Closing the window from above

Example 1: hydrazoic acid, in 6-31G

Hydrazoic acid (HN₃, SMILES N=[N+]=[N-], with its heavy atoms numbered from the left). Its nuclei are fixed at these points, in Å:
N1 0.136 −1.073 0
N2 −0.043 0.1 0
N3 −0.003 1.22 0
H −0.623 −1.731 0
We keep 16 electrons in 26 localized RHF/6-31G orbitals, and freeze 6 core electrons. Filled in Hartree–Fock: 1 = sp(N1), 2 = σ(N1–N2), 3 = πz(N1–N2), 4 = σ(N1–H), 5 = σ(N2–N3), 6 = π(N2–N3), 7 = πz(N2–N3), 8 = sp(N3). Empty: 9 = σ*(N1–N2), 10 = πz*(N1–N2–N3), 11 = σ*(N1–H), 12 = π*(N2–N3), 13 = σ*(N2–N3). Outer (empty, and beyond the valence shells): 14–17 = s, px, py, pz on N1; 18–21 = s, px, py, pz on N2; 22–25 = s, px, py, pz on N3; 26 = s on H.

H is the Hamiltonian in these orbitals, defined by its integrals rounded to doubles, and E₀ is its lowest singlet energy, in this finite basis and not the continuum. Energies are in millihartree, measured from the Hartree–Fock energy, rounded to −163.72361 hartree. Hartree–Fock means the solution that our iterations reach, which need not be the lowest. Bounds are proved, rounding errors included, and other numbers are only computed. The bounds are rounded outwards, and the windows between them come from the printed numbers. A solve can stop short of its optimum, usually by under 0.1 millihartree, so two solves of the same program can differ slightly.

The energy of any singlet is an upper bound on E₀. There are C(26,8)·C(26,8) ≈ 2.4×10¹² determinants with S_z = 0, so we use selected configuration interaction. It repeatedly adds the configurations with the largest second-order energy per determinant, and diagonalizes again. A configuration holds every determinant with given orbital occupations, so the spin can be made exact. We then round the coefficients to integers that keep it exact, and sum the density matrices in integer arithmetic.

To gauge the correlation, we look at some of the strongest pair excitations, which move both electrons of a filled orbital i to an empty one a. Each couples to Hartree–Fock by K = (ia|ia) and lies Δ above it, so mixing in that one alone changes the energy by Δ/2 − √(Δ²/4 + K²).
Pair excitations: π(N2–N3) → π*(N2–N3) has K = 163 and Δ = 1029, which give −25.2; πz(N2–N3) → πz*(N1–N2–N3) has K = 145 and Δ = 1054, which give −19.6; σ(N1–H) → σ*(N1–H) has K = 167 and Δ = 1921, which give −14.4; πz(N1–N2) → πz*(N1–N2–N3) has K = 121 and Δ = 1014, which give −14.2; σ(N1–N2) → σ*(N1–N2) has K = 179 and Δ = 3174, which give −10.1.

How fast the energy converges depends on the orbitals, so we try several kinds at equal size, drop the worst as we go, and grow the rest. Canonical orbitals diagonalize the Fock matrix, and MP2 natural orbitals diagonalize MP2's density matrix, in both cases without mixing orbitals of different Hartree–Fock occupation. The plain natural orbitals diagonalize the whole one-electron density matrix from a rough solve of the lower-bound program in the row “T2′ in full” below. We first grow two or more small pilot states, from starting points that the rough solve suggests. In each kind of orbitals we then start from the configurations nearest the occupations of the most promising pilot. If those configurations hold more than one low state, we try up to five and keep the best. The correction is that of second-order perturbation theory, and is no bound. Where a second-order correction has too many terms to sum, we estimate it from a random sample of them.

With about 2,000 determinants:
orbitals | weight of the leading configuration | E₀ ≤ | correction | their sum
canonical | 0.89 | −262.88 | −103.00 | −365.88
MP2 natural | 0.89 | −287.08 | −84.37 | −371.45
natural | 0.89 | −289.11 | −81.25 | −370.36
localized | 0.88 | −312.18 | −56.17 | −368.35

With about 10,000 determinants:
orbitals | weight of the leading configuration | E₀ ≤ | correction | their sum
canonical | 0.88 | −320.14 | −50.35 | −370.49
MP2 natural | 0.87 | −329.64 | −41.66 | −371.30
natural | 0.87 | −330.31 | −40.23 | −370.54
localized | 0.86 | −339.31 | −28.77 | −368.08
We drop the canonical orbitals.

With about 40,000 determinants:
orbitals | weight of the leading configuration | E₀ ≤ | correction | their sum
MP2 natural | 0.85 | −345.52 | −24.91 | −370.43
natural | 0.86 | −346.08 | −23.94 | −370.02
localized | 0.85 | −352.18 | −16.81 | −368.99
We drop the MP2 natural orbitals.

With about 100,000 determinants:
orbitals | weight of the leading configuration | E₀ ≤ | correction | their sum
natural | 0.85 | −352.52 | −17.45 | −369.97
localized | 0.84 | −358.05 | −11.84 | −369.89

With about 300,000 determinants:
orbitals | weight of the leading configuration | E₀ ≤ | correction | their sum
natural | 0.85 | −358.67 | −12.48 | −371.15
localized | 0.83 | −363.15 | −7.56 | −370.71

With about 2 million determinants:
orbitals | weight of the leading configuration | E₀ ≤ | correction | their sum
natural | 0.84 | −366.07 | −5.25 | −371.32
localized | 0.83 | −368.12 | −2.56 | −370.68

The best is −368.12, in localized orbitals. Extrapolating their last two energies linearly to zero correction suggests E₀ ≈ −368.12 − 2.56·4.97/5.00 = −370.66.

To see which configurations matter, we also grow a small state in the localized orbitals. It starts in the same way, but from the occupations of the best state in the last table. With about 25,000 determinants it gives E₀ ≤ −348.37, and second-order perturbation theory would lower its energy by 20.5. Here are some of its leading configurations, listing at most twelve double excitations, where ² marks two electrons.
configuration | weight
Hartree–Fock | 0.85
π(N2–N3), πz(N2–N3) → πz*(N1–N2–N3), π*(N2–N3) | 0.013
π(N2–N3)² → π*(N2–N3)² | 0.011
πz(N2–N3)² → πz*(N1–N2–N3)² | 0.0087
πz(N1–N2)² → πz*(N1–N2–N3)² | 0.0085
sp(N1), πz(N1–N2) → πz*(N1–N2–N3), π*(N2–N3) | 0.0070
σ(N1–H)² → σ*(N1–H)² | 0.0049
σ(N1–N2), πz(N1–N2) → σ*(N1–N2), πz*(N1–N2–N3) | 0.0039
σ(N2–N3), π(N2–N3) → π*(N2–N3), σ*(N2–N3) | 0.0036
σ(N2–N3), πz(N2–N3) → πz*(N1–N2–N3), σ*(N2–N3) | 0.0033
sp(N1) → π*(N2–N3) | 0.0030
sp(N1)² → π*(N2–N3)² | 0.0022
sp(N1), πz(N2–N3) → πz*(N1–N2–N3), π*(N2–N3) | 0.0021
σ(N1–N2)² → σ*(N1–N2)² | 0.0020
πz(N2–N3) → πz*(N1–N2–N3) | 0.0017
π(N2–N3) → π*(N2–N3) | 3.4×10⁻⁴
sp(N1), πz(N1–N2)² → πz*(N1–N2–N3)², π*(N2–N3) | 3.0×10⁻⁴
πz(N1–N2) → πz*(N1–N2–N3) | 2.7×10⁻⁴
πz(N1–N2), π(N2–N3), πz(N2–N3) → πz*(N1–N2–N3)², π*(N2–N3) | 2.1×10⁻⁴
sp(N1)², πz(N1–N2) → πz*(N1–N2–N3), π*(N2–N3)² | 2.0×10⁻⁴
σ(N2–N3), π(N2–N3)², πz(N2–N3) → πz*(N1–N2–N3), π*(N2–N3)², σ*(N2–N3) | 2.0×10⁻⁴
By the number of electrons moved from their Hartree–Fock orbitals:
electrons moved | determinants | weight
0 | 1 | 0.8525
1 | 112 | 0.0070
2 | 7,300 | 0.1310
3 | 5,100 | 0.0035
4 | 12,000 | 0.0059
5 | 200 | 6.2×10⁻⁵
6 | 128 | 3.4×10⁻⁵

Only a lower bound can prove how near we are to E₀.

A lower bound L comes from a semidefinite program that writes H − L as a sum of squares, plus terms that vanish at this electron number and spin. The P, Q and G conditions supply the squares O†O in which O is a sum of terms a_p a_q (P), of terms a†_p a†_q (Q), or of terms a†_p a_q and a constant (G). The T2′ condition supplies (C + u)†(C + u) + (C + v)(C + v)†, whose three-body parts cancel. Here C is a sum of cubic terms a†_p a_q a_r, and u and v are sums of single annihilators. The T1 condition supplies C†C + CC† with C a sum of terms a_p a_q a_r. For a singlet, T1 and T2′ each split by the spin of C, into a doublet and a quartet part. The quartet part of T2′ has no u or v, so it is plain T2. The dual program minimizes the energy over one- and two-electron density matrices that give the vanishing terms a zero mean and no allowed square a negative one. No real state need have these relaxed density matrices. A square's mean is a quadratic form in its coefficients, so each condition says that this form's matrix has no negative eigenvalue. To write it, we normal-order the terms with respect to Hartree–Fock, and count distinct products of spin-orbital operators as orthonormal.

In the tables of lower bounds, each row adds its own conditions to P, Q and G. T2′ there means its doublet part. Before the bound comes the lowest eigenvalue of the added matrix at the relaxed density matrices of P, Q and G (in the last row, of T1 and the T2 quartet at those of T2′), in thousandths. A negative eigenvalue is a violation, and any above −0.05 is shown as 0.
conditions | T2′ triples | lowest eigenvalue | E₀ ≥ | window
P, Q and G alone | 0 | – | −474.47 | 106.35
T2 quartet | – | −14.4 | −438.46 | 70.34
T2′ in full | 17576 | −42.2 | −374.62 | 6.50
T2′, T1 and the T2 quartet | – | −0.5 | −374.62 | 6.50
So −374.62 ≤ E₀ ≤ −368.12. If the extrapolation is right, 2.54 of that window is the trial state's error and 3.96 the lower bound's.

Example 2: triazene with its N1–N2–N3–H6 dihedral at 0°, in 6-31G

The definitions and methods carry over from above, with every symbol now referring to this example.

Triazene (H₃N₃, SMILES NN=N, with its heavy atoms numbered from the left), with its N1–N2–N3–H6 dihedral at 0°. Its nuclei are fixed at these points, in Å:
N1 −0.114 0.144 −1.028
N2 0.05 −0.497 0.109
N3 0.111 0.083 1.177
H4 −0.197 1.162 −1.07
H5 −0.156 −0.395 −1.875
H6 0.026 1.122 1.137
We keep 18 electrons in 30 localized RHF/6-31G orbitals, and freeze 6 core electrons. Filled in Hartree–Fock: 1 = p(N1), 2 = σ(N1–N2), 3 = σ(N1–H4), 4 = σ(N1–H5), 5 = sp(N2), 6 = σ(N2–N3), 7 = π(N2–N3), 8 = sp(N3), 9 = σ(N3–H6). Empty: 10 = σ*(N1–N2), 11 = σ*(N1–H4), 12 = σ*(N1–H5), 13 = σ*(N2–N3), 14 = π*(N2–N3), 15 = σ*(N3–H6). Outer (empty, and beyond the valence shells): 16–19 = s, px, py, pz on N1; 20–23 = s, px, py, pz on N2; 24–27 = s, px, py, pz on N3; 28 = s on H4; 29 = s on H5; 30 = s on H6.

Energies are in millihartree, measured from the Hartree–Fock energy, rounded to −164.90980 hartree.

There are C(30,9)·C(30,9) ≈ 2.0×10¹⁴ determinants with S_z = 0, so we use selected configuration interaction.

Pair excitations: π(N2–N3) → π*(N2–N3) has K = 166 and Δ = 795, which give −33.3; σ(N3–H6) → σ*(N3–H6) has K = 174 and Δ = 1833, which give −16.4; σ(N1–N2) → σ*(N1–N2) has K = 189 and Δ = 2378, which give −14.9; σ(N1–H4) → σ*(N1–H4) has K = 168 and Δ = 1941, which give −14.4; σ(N1–H5) → σ*(N1–H5) has K = 168 and Δ = 1963, which give −14.3; σ(N2–N3) → σ*(N2–N3) has K = 184 and Δ = 2945, which give −11.5.

With about 3,000 determinants:
orbitals | weight of the leading configuration | E₀ ≤ | correction | their sum
canonical | 0.91 | −220.44 | −133.30 | −353.74
MP2 natural | 0.90 | −270.16 | −87.20 | −357.36
natural | 0.90 | −270.16 | −92.81 | −362.97
localized | 0.89 | −307.28 | −50.32 | −357.60

With about 10,000 determinants:
orbitals | weight of the leading configuration | E₀ ≤ | correction | their sum
canonical | 0.90 | −287.99 | −69.31 | −357.30
MP2 natural | 0.89 | −309.82 | −53.42 | −363.24
natural | 0.89 | −309.60 | −55.51 | −365.11
localized | 0.87 | −328.10 | −34.34 | −362.44
We drop the canonical orbitals.

With about 40,000 determinants:
orbitals | weight of the leading configuration | E₀ ≤ | correction | their sum
MP2 natural | 0.87 | −329.30 | −34.18 | −363.48
natural | 0.88 | −329.25 | −33.17 | −362.42
localized | 0.86 | −341.37 | −20.71 | −362.08
We drop the natural orbitals.

With about 200,000 determinants:
orbitals | weight of the leading configuration | E₀ ≤ | correction | their sum
MP2 natural | 0.86 | −340.25 | −20.88 | −361.13
localized | 0.85 | −350.80 | −12.13 | −362.93

With about 700,000 determinants:
orbitals | weight of the leading configuration | E₀ ≤ | correction | their sum
MP2 natural | 0.86 | −348.19 | −14.15 | −362.34
localized | 0.85 | −355.85 | −7.38 | −363.23

With about 2 million determinants:
orbitals | weight of the leading configuration | E₀ ≤ | correction | their sum
MP2 natural | 0.85 | −353.88 | −9.33 | −363.21
localized | 0.84 | −358.90 | −4.37 | −363.27

The best is −358.90, in localized orbitals. Extrapolating their last two energies linearly to zero correction suggests E₀ ≈ −358.90 − 4.37·3.05/3.01 = −363.33.

To see which configurations matter, we also grow a small state in the localized orbitals. With about 25,000 determinants it gives E₀ ≤ −337.63, and second-order perturbation theory would lower its energy by 27.1. Here are some of its leading configurations, listing at most twelve double excitations, where ² marks two electrons.
configuration | weight
Hartree–Fock | 0.87
π(N2–N3)² → π*(N2–N3)² | 0.022
σ(N2–N3), π(N2–N3) → σ*(N2–N3), π*(N2–N3) | 0.0064
σ(N3–H6)² → σ*(N3–H6)² | 0.0062
σ(N1–H4)² → σ*(N1–H4)² | 0.0050
σ(N1–H5)² → σ*(N1–H5)² | 0.0048
σ(N1–N2)² → σ*(N1–N2)² | 0.0041
p(N1), σ(N1–N2) → σ*(N1–N2), π*(N2–N3) | 0.0031
σ(N2–N3)² → σ*(N2–N3)² | 0.0024
p(N1), σ(N1–H5) → σ*(N1–H5), outer px(N1) | 0.0019
p(N1), σ(N1–H4) → σ*(N1–H4), outer px(N1) | 0.0019
p(N1)² → outer px(N1)² | 0.0017
p(N1)² → π*(N2–N3)² | 0.0016
p(N1) → π*(N2–N3) | 8.4×10⁻⁴
π(N2–N3) → π*(N2–N3) | 6.9×10⁻⁴
π(N2–N3) → outer px(N2) | 2.9×10⁻⁴
sp(N3) → σ*(N1–N2) | 1.9×10⁻⁴
π(N2–N3)², σ(N3–H6)² → π*(N2–N3)², σ*(N3–H6)² | 1.7×10⁻⁴
By the number of electrons moved from their Hartree–Fock orbitals:
electrons moved | determinants | weight
0 | 1 | 0.8678
1 | 146 | 0.0034
2 | 12,000 | 0.1226
3 | 3,200 | 0.0014
4 | 9,900 | 0.0048
5 | 36 | 5.3×10⁻⁶
6 | 138 | 2.7×10⁻⁵

Only a lower bound can prove how near we are to E₀.

In the tables of lower bounds, each row adds its own conditions to P, Q and G. Before the bound comes the lowest eigenvalue of the added matrix at the relaxed density matrices of P, Q and G, in thousandths.
conditions | T2′ triples | lowest eigenvalue | E₀ ≥ | window
P, Q and G alone | 0 | – | −478.22 | 119.32
T1 | – | −13.8 | −445.05 | 86.15
T2 quartet | – | −11.2 | −438.05 | 79.15
T2′ in full | 27000 | −42.8 | −367.27 | 8.37
So −367.27 ≤ E₀ ≤ −358.90. If the extrapolation is right, 4.43 of that window is the trial state's error and 3.94 the lower bound's.

Example 3: cis-diazene with its H1–N2–N3–H4 dihedral at 20°, in 6-31G

The definitions and methods carry over from above, with every symbol now referring to this example.

cis-diazene (H₂N₂, SMILES [H]/N=N\[H], with its heavy atoms numbered from the left), turned about its N2–N3 bond so that the dihedral H1–N2–N3–H4 is 20° (from 0°). Its nuclei are fixed at these points, in Å:
H1 1.115 −0.107 0.787
N2 0.602 0.028 −0.112
N3 −0.602 −0.028 −0.112
H4 −1.115 0.107 0.787
We keep 12 electrons in 20 localized RHF/6-31G orbitals, and freeze 4 core electrons. Filled in Hartree–Fock: 1 = σ(H1–N2), 2 = sp(N2), 3 = σ(N2–N3), 4 = π(N2–N3), 5 = sp(N3), 6 = σ(N3–H4). Empty: 7 = σ*(H1–N2), 8 = σ*(N2–N3), 9 = π*(N2–N3), 10 = σ*(N3–H4). Outer (empty, and beyond the valence shells): 11 = s on H1; 12–15 = s, px, py, pz on N2; 16–19 = s, px, py, pz on N3; 20 = s on H4.

Energies are in millihartree, measured from the Hartree–Fock energy, rounded to −109.90766 hartree.

There are C(20,6)·C(20,6) ≈ 1.5×10⁹ determinants with S_z = 0, so we use selected configuration interaction.

Pair excitations: π(N2–N3) → π*(N2–N3) has K = 179 and Δ = 733, which give −41.4; σ(H1–N2) → σ*(H1–N2) has K = 174 and Δ = 1836, which give −16.3; σ(N2–N3) → σ*(N2–N3) has K = 183 and Δ = 2969, which give −11.2; sp(N3) → π*(N2–N3) has K = 46 and Δ = 965, which give −2.2; σ(H1–N2) → outer s(H1) has K = 73 and Δ = 2796, which give −1.9.

With about 5,000 determinants:
orbitals | weight of the leading configuration | E₀ ≤ | correction | their sum
canonical | 0.90 | −226.32 | −19.54 | −245.86
MP2 natural | 0.90 | −232.48 | −13.99 | −246.47
natural | 0.90 | −232.73 | −13.93 | −246.66
localized | 0.90 | −232.80 | −12.88 | −245.68

With about 30,000 determinants:
orbitals | weight of the leading configuration | E₀ ≤ | correction | their sum
canonical | 0.89 | −233.94 | −11.79 | −245.73
MP2 natural | 0.89 | −240.22 | −6.24 | −246.46
natural | 0.89 | −240.28 | −6.13 | −246.41
localized | 0.89 | −240.55 | −5.46 | −246.01
We drop the canonical orbitals.

With about 100,000 determinants:
orbitals | weight of the leading configuration | E₀ ≤ | correction | their sum
MP2 natural | 0.88 | −243.57 | −2.73 | −246.30
natural | 0.89 | −243.47 | −2.87 | −246.34
localized | 0.88 | −243.32 | −2.78 | −246.10
We drop the localized orbitals.

With about 400,000 determinants:
orbitals | weight of the leading configuration | E₀ ≤ | correction | their sum
MP2 natural | 0.88 | −245.37 | −0.83 | −246.20
natural | 0.89 | −245.31 | −0.88 | −246.19

With about 2 million determinants:
orbitals | weight of the leading configuration | E₀ ≤ | correction | their sum
MP2 natural | 0.88 | −246.02 | −0.17 | −246.19
natural | 0.88 | −246.00 | −0.18 | −246.18

The best is −246.02, in MP2 natural orbitals. Extrapolating their last two energies linearly to zero correction suggests E₀ ≈ −246.02 − 0.17·0.65/0.66 = −246.19.

To see which configurations matter, we also grow a small state in the localized orbitals. With about 25,000 determinants it gives E₀ ≤ −239.98, and second-order perturbation theory would lower its energy by 5.8. Here are some of its leading configurations, listing at most twelve double excitations, where ² marks two electrons.
configuration | weight
Hartree–Fock | 0.89
π(N2–N3)² → π*(N2–N3)² | 0.029
σ(N2–N3), π(N2–N3) → σ*(N2–N3), π*(N2–N3) | 0.0071
σ(H1–N2)² → σ*(H1–N2)² | 0.0068
σ(N2–N3)² → σ*(N2–N3)² | 0.0024
sp(N3)² → π*(N2–N3)² | 0.0016
sp(N2), sp(N3) → π*(N2–N3)² | 0.0012
sp(N2), π(N2–N3) → π*(N2–N3), σ*(N3–H4) | 9.4×10⁻⁴
π(N2–N3), σ(N3–H4) → σ*(N3–H4), outer py(N3) | 9.3×10⁻⁴
sp(N2), π(N2–N3) → π*(N2–N3), outer pz(N2) | 8.4×10⁻⁴
sp(N3), σ(N3–H4) → σ*(N3–H4), outer px(N3) | 8.1×10⁻⁴
sp(N3)² → outer s(N3), outer pz(N3) | 7.4×10⁻⁴
π(N2–N3) → outer py(N3) | 6.6×10⁻⁴
π(N2–N3), sp(N3) → σ*(N2–N3), π*(N2–N3) | 6.3×10⁻⁴
sp(N2) → σ*(N3–H4) | 3.1×10⁻⁴
σ(H1–N2)², π(N2–N3)² → σ*(H1–N2)², π*(N2–N3)² | 2.5×10⁻⁴
σ(N2–N3)², π(N2–N3)² → σ*(N2–N3)², π*(N2–N3)² | 2.0×10⁻⁴
σ(H1–N2) → σ*(H1–N2) | 7.3×10⁻⁵
π(N2–N3)², σ(N3–H4) → π*(N2–N3), σ*(N3–H4), outer py(N3) | 6.1×10⁻⁵
σ(N2–N3), π(N2–N3), σ(N3–H4)² → σ*(N2–N3), π*(N2–N3), σ*(N3–H4)² | 6.0×10⁻⁵
By the number of electrons moved from their Hartree–Fock orbitals:
electrons moved | determinants | weight
0 | 1 | 0.8887
1 | 120 | 0.0028
2 | 5,600 | 0.1034
3 | 6,000 | 0.0014
4 | 13,000 | 0.0037
5 | 228 | 2.2×10⁻⁵
6 | 316 | 3.1×10⁻⁵

Only a lower bound can prove how near we are to E₀.

In the tables of lower bounds, each row adds its own conditions to P, Q and G. Before the bound comes the lowest eigenvalue of the added matrix at the relaxed density matrices of P, Q and G, in thousandths.
conditions | T2′ triples | lowest eigenvalue | E₀ ≥ | window
P, Q and G alone | 0 | – | −311.31 | 65.29
T2 quartet | – | −9.0 | −285.87 | 39.85
T2′ in full | 8000 | −29.2 | −248.14 | 2.12
So −248.14 ≤ E₀ ≤ −246.02. If the extrapolation is right, 0.17 of that window is the trial state's error and 1.95 the lower bound's.

Example 4: the molecule BeH₄N₂ (SMILES [NH2][Be][NH2]), in 6-31G

The definitions and methods carry over from above, with every symbol now referring to this example.

The molecule BeH₄N₂ (SMILES [NH2][Be][NH2], with its heavy atoms numbered from the left). Its nuclei are fixed at these points, in Å:
N1 0 0 1.516
Be 0 0 0
N3 0 0 −1.516
H4 −0.568 0.568 2.121
H5 0.568 −0.568 2.121
H6 −0.568 −0.568 −2.121
H7 0.568 0.568 −2.121
We keep 16 electrons in 32 localized RHF/6-31G orbitals, and freeze 6 core electrons. Filled in Hartree–Fock: 1 = p(N1), 2 = σ(N1–Be), 3 = σ(N1–H4), 4 = σ(N1–H5), 5 = σ(Be–N3), 6 = p(N3), 7 = σ(N3–H6), 8 = σ(N3–H7). Empty: 9 = σ*(N1–Be), 10 = σ*(N1–H4), 11 = σ*(N1–H5), 12 = px(Be), 13 = py(Be), 14 = σ*(Be–N3), 15 = σ*(N3–H6), 16 = σ*(N3–H7). Outer (empty, and beyond the valence shells): 17–20 = s, px, py, pz on N1; 21–24 = s, px, py, pz on Be; 25–28 = s, px, py, pz on N3; 29 = s on H4; 30 = s on H5; 31 = s on H6; 32 = s on H7.

Energies are in millihartree, measured from the Hartree–Fock energy, rounded to −125.90422 hartree.

There are C(32,8)·C(32,8) ≈ 1.1×10¹⁴ determinants with S_z = 0, so we use selected configuration interaction.

Pair excitations: σ(N3–H7) → σ*(N3–H7) has K = 171 and Δ = 1920, which give −15.1; σ(Be–N3) → σ*(Be–N3) has K = 113 and Δ = 1876, which give −6.8; σ(N3–H7) → outer s(H7) has K = 69 and Δ = 2826, which give −1.7; p(N3) → outer px(N3) has K = 59 and Δ = 2213, which give −1.6.

With about 5,000 determinants:
orbitals | weight of the leading configuration | E₀ ≤ | correction | their sum
canonical | 0.92 | −222.96 | −37.09 | −260.05
MP2 natural | 0.92 | −239.00 | −34.39 | −273.39
natural | 0.91 | −240.57 | −25.50 | −266.07
localized | 0.91 | −243.45 | −26.61 | −270.06

With about 30,000 determinants:
orbitals | weight of the leading configuration | E₀ ≤ | correction | their sum
canonical | 0.91 | −244.92 | −24.81 | −269.73
MP2 natural | 0.91 | −253.61 | −18.58 | −272.19
natural | 0.90 | −255.87 | −15.24 | −271.11
localized | 0.90 | −257.00 | −14.87 | −271.87
We drop the canonical orbitals.

With about 100,000 determinants:
orbitals | weight of the leading configuration | E₀ ≤ | correction | their sum
MP2 natural | 0.90 | −259.65 | −13.35 | −273.00
natural | 0.90 | −261.70 | −10.37 | −272.07
localized | 0.89 | −262.35 | −9.91 | −272.26
We drop the MP2 natural orbitals.

With about 600,000 determinants:
orbitals | weight of the leading configuration | E₀ ≤ | correction | their sum
natural | 0.89 | −267.36 | −4.93 | −272.29
localized | 0.89 | −267.51 | −4.28 | −271.79

The best so far is −267.51, in localized orbitals. Extrapolating their last two energies linearly to zero correction suggests E₀ ≈ −267.51 − 4.28·5.16/5.63 = −271.43.

In a last round we aim for about 3 million determinants, but one state falls more than 20% short. The natural orbitals give E₀ ≤ −270.13 with about 2.6 million, and the localized orbitals give E₀ ≤ −269.80 with about 2.2 million.

To see which configurations matter, we also grow a small state in the localized orbitals. With about 25,000 determinants it gives E₀ ≤ −256.12, and second-order perturbation theory would lower its energy by 15.3. Here are some of its leading configurations, listing at most twelve double excitations, where ² marks two electrons.
configuration | weight
Hartree–Fock | 0.90
σ(N1–H4)² → σ*(N1–H4)² | 0.0057
σ(N1–Be)² → σ*(N1–Be)² | 0.0023
p(N1), σ(N1–Be) → σ*(N1–Be), px(Be) | 0.0015
p(N3)² → px(Be), py(Be) | 0.0011
σ(N1–H4), σ(N1–H5) → σ*(N1–H4), σ*(N1–H5) | 0.0011
σ(Be–N3), σ(N3–H7) → σ*(Be–N3), σ*(N3–H7) | 9.1×10⁻⁴
p(N1), σ(N1–H5) → σ*(N1–H5), outer py(N1) | 8.1×10⁻⁴
σ(Be–N3), p(N3) → σ*(Be–N3), outer py(N3) | 7.9×10⁻⁴
p(N3)² → px(Be)² | 6.1×10⁻⁴
p(N3) → px(Be) | 5.2×10⁻⁴
p(N1)² → outer px(N1), outer py(N1) | 5.0×10⁻⁴
p(N3), σ(N3–H6) → px(Be), σ*(N3–H6) | 4.9×10⁻⁴
σ(N1–H5)² → outer s(H5)² | 4.0×10⁻⁴
σ(N1–Be) → σ*(N1–Be) | 8.8×10⁻⁵
σ(Be–N3) → σ*(Be–N3) | 8.8×10⁻⁵
p(N1) → outer py(N1) | 5.3×10⁻⁵
By the number of electrons moved from their Hartree–Fock orbitals:
electrons moved | determinants | weight
0 | 1 | 0.9016
1 | 156 | 0.0032
2 | 11,000 | 0.0920
3 | 3,200 | 5.3×10⁻⁴
4 | 11,000 | 0.0028
5 | 32 | 7.4×10⁻⁷
6 | 20 | 3.5×10⁻⁶

Only a lower bound can prove how near we are to E₀.

In the tables of lower bounds, each row adds its own conditions to P, Q and G. Before the bound comes the lowest eigenvalue of the added matrix at the relaxed density matrices of P, Q and G (in the last row, of T1 and the T2 quartet at those of T2′), in thousandths.
conditions | T2′ triples | lowest eigenvalue | E₀ ≥ | window
P, Q and G alone | 0 | – | −334.64 | 64.51
T2 quartet | – | −8.0 | −310.42 | 40.29
T2′ in full | 32768 | −28.6 | −274.01 | 3.88
T2′, T1 and the T2 quartet | – | −0.1 | −274.01 | 3.88
So −274.01 ≤ E₀ ≤ −270.13. If the extrapolation is right, 1.30 of that window is the trial state's error and 2.58 the lower bound's.